A Landau-level droplet of seven spin-polarized fermions at L = 29 with dipolar repulsion: bounds from smaller clusters

Seven spin-polarized fermions in the plane are restricted to one Landau level, with orbitals of angular momentum 0, 1, 2, … and total angular momentum L = 29, which leaves 21 states. A pair of relative angular momentum m (odd) has the energy V_m = 2(2m − 3)!!/(2m)!!, which is 1/r³ in the lowest level, scaled. Bound the least interaction energy E.

Bounds are rounded outwards (lower ones down, upper ones up), the certificate's constant down, and the first term of each S(x) up. Gaps come from the printed numbers.

The energy is Σ V_m n_m, where n_m ≥ 0 is the mean number of pairs with that m, so conditions on the n_m bound it from below. The m of the 21 pairs sum to 7/2 times the part of L that isn't in the centre of mass, so Σ m n_m ≤ 7·29/2 = 101.5, a mean m ≤ 29/6. The optimum, on the convex hull of V_m, is n₃ = 1.75 and n₅ = 19.25, with V₃ = 1/8 and V₅ = 7/128, so E ≥ 1.75·(1/8) + 19.25·(7/128) → 1.27.

The guiding-centre structure factor at wave number √x is a mean square. Averaged over directions, that says S(x) = 3.5 exp(x/2) + Σ n_m L_m(x) ≥ 0, with Laguerre's L_m. With the first term rounded up, that optimum has S(0.7) ≈ 4.97 + 1.75·(−0.422) + 19.25·(−0.573) ≈ −6.8. Imposing it at 19 points up to x = 5 gives 4.14, at n₁ ≈ 2.48, n₃ ≈ 12.37, n₉ ≈ 2.87 and n₁₁ ≈ 3.28 (rounded afterwards). The rounded certificate is V_m ≥ 0.971 − 0.1118 m + 0.7039 L_m(0.8) + 0.2114 L_m(1) for m = 1, 3, …, 29, so E ≥ 21·0.971 − 0.1118·101.5 − 0.7039·5.23 − 0.2114·5.78 ≥ 4.14.

Clusters give another bound. Let e_k(M) be the least energy of k particles with angular momentum M. Any k of the seven have the same energy per pair as the whole, and a mean internal M ≤ 29(k − 1)/6, so the lower convex hull of e_k over all M ≤ 29 bounds that energy. Only M near the mean are listed, but the hull also takes in the others, bounded by diagonalization or by the hull for k − 1.
k = 3, mean M ≤ 29/3: for M = 5 to 14, e₃ ≥ 1.7856, 0.8276, 0.8276, 0.8276, 0.252, 0.252, 0.2473, 0.1508, 0.1508, 0.1508. The hull rests on M = 9 and 12, so E ≥ (21/3)·[(7/9)·0.252 + (2/9)·0.1508] ≥ 1.60.
k = 4, mean M ≤ 29/2: for M = 10 to 19, e₄ ≥ 1.9465, 1.9465, 1.6846, 1.6846, 0.914, 0.914, 0.914, 0.914, 0.4062, 0.4062. The hull rests on M = 14 and 18, so E ≥ (21/6)·[(7/8)·0.914 + (1/8)·0.4062] ≥ 2.97.
k = 5, mean M ≤ 58/3: for M = 15 to 24, e₅ ≥ 3.3523, 3.3523, 3.1287, 2.5174, 2.5174, 1.9835, 1.9835, 1.6426, 1.6426, 1.641. The hull rests on M = 18 and 20, so E ≥ (21/10)·[(1/3)·2.5174 + (2/3)·1.9835] ≥ 4.53.
k = 6, mean M ≤ 145/6: for M = 20 to 29, e₆ ≥ 5.3373, 4.9506, 4.9506, 4.6325, 4.2546, 3.6194, 3.6194, 3.3305, 3.3305, 3.0272. The hull rests on M = 21 and 25, so E ≥ (21/15)·[(5/24)·4.9506 + (19/24)·3.6194] ≥ 5.45.

From above, the best single configuration, in the orbitals 1, 2, 3, 4, 5, 6, 8, has n₁, n₃, …, n₁₅ ≈ 5.90, 4.35, 4.07, 3.15, 2.02, 1.10, 0.42, 0 and, from all its unrounded n_m, E ≤ 6.84. Diagonalization gives 5.73, 4.39, 4.16, 3.17, 1.97, 1.10, 0.43, 0.04 and E ≤ 6.68, with one unit of L in the centre of mass.
bound | largest matrix | E ≥ | gap/6.68 | time
pairs | 1 | 1.27 | 81% | –
pairs and S(x) | 1 | 4.14 | 38% | 8 ms
k = 3 | 16 | 1.60 | 76% | 10 ms
k = 4 | 39 | 2.97 | 56% | 10 ms
k = 5 | 141 | 4.53 | 32% | 30 ms
k = 6 | 90 | 5.45 | 18% | 20 ms

For L = 26 to 31, the best of these methods, rerun at each L, put E in [6.62, 7.37], [6.23, 6.94], [5.84, 6.68], [5.45, 6.68], [5.06, 6.33], [4.79, 5.75].